Choosing moments to bound the energy of a seven-site cluster with 11 bonds in the attractive Hubbard model

The seven sites have one orbital each, and the 11 bonds are 1–2–3–4–5–6, 1–5, 1–6, 2–4, 2–5, 2–6 and 5–7. The Hamiltonian is H = −t Σ hᵢⱼ + U Σ nᵢ↑nᵢ↓, where hᵢⱼ = Σσ (c†ᵢσ cⱼσ + h.c.) hops along a bond. Here t = 1 and U = −6, so energies are in units of t.

E₀ is the lowest energy of this finite lattice model with six electrons. Which of nine families of constraints raise a lower bound on it most cheaply?

Bounds are rounded outwards (lower ones down, upper ones up), and in the table of candidates, shares between 1.5% and 2% are rounded down. Unless stated otherwise, gaps and percentages come from the printed numbers.

The one-electron levels are −3.600, −1.113, −0.469, 0.719, 1, 1.542 and 1.921, so six free electrons close a shell below a gap of 1.188, at a total of −10.36. With the interaction, the best determinant found gives E₀ ≤ −20.9219, and a Lanczos vector of spin 0 over 1225 determinants gives E₀ ≤ −22.2378. Their difference, 1.3159, serves as the correlation energy.

A ground state makes the matrix ⟨A†B⟩ positive semidefinite for A, B in any list of operators, and has ⟨A†(Σnᵢ − 6)⟩ = 0, so the least ⟨H⟩ under these conditions is a lower bound. The first list has 1, cᵢσ, nᵢ, nᵢ↑nᵢ↓, cᵢ↑cᵢ↓, the spins Sᵢ and their adjoints. Averaging over spin rotations and the symmetry (1↔6) leaves 123 unknown moments, and the bound is −28.3634, which up to rounding is the free value plus U for three pairs. No state has the optimal moments found. They make site 5 empty, single and double with probabilities p₀ = 0.580, p₁ = 0.000 and p₂ = 0.420, for which Cauchy–Schwarz limits √(⟨h₁₅⟩² + ⟨h₂₅⟩² + ⟨h₄₅⟩² + ⟨h₅₆⟩² + ⟨h₅₇⟩²) to √(8p₁)(√p₀ + √p₂) = 0.00, yet they have √(0.637² + 0.556² + 0.519² + 0.637² + 1.577²) = 1.97.

At site 1 the equations of motion are
  [c₁↑, H] = −c₂↑ − c₅↑ − c₆↑ − 6n₁↓c₁↑,
  [n₁↓c₁↑, H] = −6n₁↓c₁↑ − (n₁↓c₂↑ − S⁻₁c₂↓ + c†₂↓c₁↑c₁↓) − (n₁↓c₅↑ − S⁻₁c₅↓ + c†₅↓c₁↑c₁↓) − (n₁↓c₆↑ − S⁻₁c₆↓ + c†₆↓c₁↑c₁↓).
They suggest some of these nine candidates, each taken together with adjoints, spin-rotated images and i ↔ j:
- Hubbard operators: nᵢ↓cᵢ↑ on the 7 sites
- bond hops: c†ᵢσ cⱼσ′ on the 11 bonds
- charge-dressed electrons: nᵢcⱼ↑ on the 11 bonds
- pair-dressed holes: c†ⱼ↓cᵢ↑cᵢ↓ on the 11 bonds
- spin-3/2 operators: S⁺ᵢcⱼ↓ on the 11 bonds
- spin twists: Sᵢ×Sⱼ on the 11 bonds
- distant pair dressings: c†ₖ↓cᵢ↑cᵢ↓ on the 9 pairs i, k two bonds apart
- distant hops: c†ᵢσ cₖσ′ on the 9 pairs i, k two bonds apart
- two-site density matrices: ρ ⪰ 0 on the 11 bonds

Each round tries every candidate left. The table gives the share of the remaining gap that it closes, and in brackets the moments that it adds. Of those that close at least 2% and a third of the round's largest share, the best per added moment is kept. A row ends when its family is kept. We stop after six rounds. Figures for sets whose bounds aren't printed use unrounded values.

candidate | round 1 | round 2 | round 3 | round 4 | round 5 | round 6
Hubbard operators | 89% (47) | 76% (21)
bond hops | 86% (224) | 75% (207) | 23% (207) | 11% (157) | 3% (136) | 4% (106)
charge-dressed electrons | 0% (208) | 18% (182) | 50% (231)
pair-dressed holes | 0% (194) | 27% (177) | 21% (250) | 64% (347)
spin-3/2 operators | 0% (197) | 10% (179) | 0.4% (179) | 1% (158) | 1% (158) | 0.1% (158)
spin twists | 0% (33) | 12% (33) | <0.1% (33) | 0% (33) | 0% (33) | 0% (33)
distant pair dressings | 0% (131) | 5% (131) | 13% (173) | 30% (331) | 36% (374)
distant hops | 9% (157) | 19% (157) | <0.1% (145) | 0.1% (115) | 0.1% (115) | 1.7% (79)
two-site density matrices | 57% (26)

round | added | moments | largest block | seconds for the kept set | E₀ ≥ | gap/correlation energy
1 | two-site density matrices | 149 | 12 | 0.1 | −24.8754 | 200%
2 | Hubbard operators | 170 | 12 | 0.1 | −22.8659 | 48%
3 | charge-dressed electrons | 401 | 29 | 0.3 | −22.5515 | 24%
4 | pair-dressed holes | 748 | 46 | 0.4 | −22.3493 | 8.5%
5 | distant pair dressings | 1122 | 58 | 1.0 | −22.3091 | 5.4%
6 | bond hops | 1228 | 58 | 1.3 | −22.3063 | 5.2%

The pair-dressed holes work together with the two-site density matrices: they raise the bound by under 0.001 in round 1, but by 0.724 in round 2. Once the Hubbard operators are in, the gain from bond hops falls from 1.988 to 0.147. Leaving one family out of the final set multiplies its gap by 1.01 (two-site density matrices), 4.1 (Hubbard operators), 3.7 (charge-dressed electrons), 2.9 (pair-dressed holes), 1.58 (distant pair dressings) and 1.04 (bond hops).

Here are some uncertified moments of the optima found, beside the symmetry-averaged trial state's.

moment | round 1 | round 2 | round 6 | trial state
⟨n₁⟩ | 0.796 | 0.711 | 0.700 | 0.698
⟨n₂⟩ | 0.748 | 0.700 | 0.567 | 0.543
⟨n₃⟩ | 0.929 | 0.997 | 0.923 | 0.899
⟨n₄⟩ | 0.901 | 0.847 | 0.831 | 0.838
⟨n₅⟩ | 0.885 | 0.818 | 0.609 | 0.556
⟨n₁↑n₁↓⟩ | 0.330 | 0.285 | 0.266 | 0.262
⟨n₂↑n₂↓⟩ | 0.295 | 0.255 | 0.179 | 0.165
⟨n₃↑n₃↓⟩ | 0.406 | 0.442 | 0.397 | 0.385
⟨n₄↑n₄↓⟩ | 0.394 | 0.356 | 0.339 | 0.342
⟨n₅↑n₅↓⟩ | 0.391 | 0.315 | 0.203 | 0.176
⟨h₁₂⟩ | 0.795 | 0.644 | 0.638 | 0.641
⟨h₁₅⟩ | 0.571 | 0.639 | 0.644 | 0.657
⟨h₁₆⟩ | 1.059 | 0.874 | 0.940 | 0.957
⟨h₂₃⟩ | 0.922 | 0.733 | 0.622 | 0.592
⟨h₂₄⟩ | 0.708 | 0.676 | 0.669 | 0.670

The mean occupations per one-electron orbital, each rounded on its own, are:

level | round 1 | round 2 | round 6 | trial state
−3.600 | 1.959 | 1.893 | 1.783 | 1.775
−1.113 | 1.896 | 1.517 | 1.512 | 1.502
−0.469 | 1.682 | 1.359 | 1.589 | 1.618
0.719 | 0.137 | 0.556 | 0.512 | 0.510
1.000 | 0.267 | 0.275 | 0.230 | 0.220
1.542 | 0.008 | 0.212 | 0.160 | 0.155
1.921 | 0.051 | 0.187 | 0.214 | 0.219

With the multipliers checked in interval arithmetic, the families kept give −22.3063 ≤ E₀ ≤ −22.2378. For other values of U, here is the bracket with the first list and Hubbard operators, and the share of it that one more family closes.

U | −8 | −2 | 1 | 2 | 4 | 8 | 16
E₀ ≤ | −27.316 | −13.562 | −9.124 | −8.116 | −6.668 | −5.160 | −4.070
E₀ ≥ | −28.072 | −13.743 | −9.192 | −8.364 | −7.309 | −6.191 | −5.185
bond hops | 8% | 9% | 16% | 26% | 30% | 31% | 28%
charge-dressed electrons | 54% | 53% | 48% | 39% | 30% | 24% | 26%
pair-dressed holes | 20% | 28% | 24% | 17% | 10% | 9% | 8%
spin-3/2 operators | 0% | 0% | 0% | 0% | 0% | 0% | 0%
spin twists | 0% | 0% | 0% | 0% | 0% | 0% | 0%
distant pair dressings | 8% | 16% | 10% | 7% | 4% | 4% | 3%
distant hops | 0% | 0% | 0% | 0% | 0% | 0% | 0%
two-site density matrices | 5% | 8% | 1% | 5% | 11% | 25% | 36%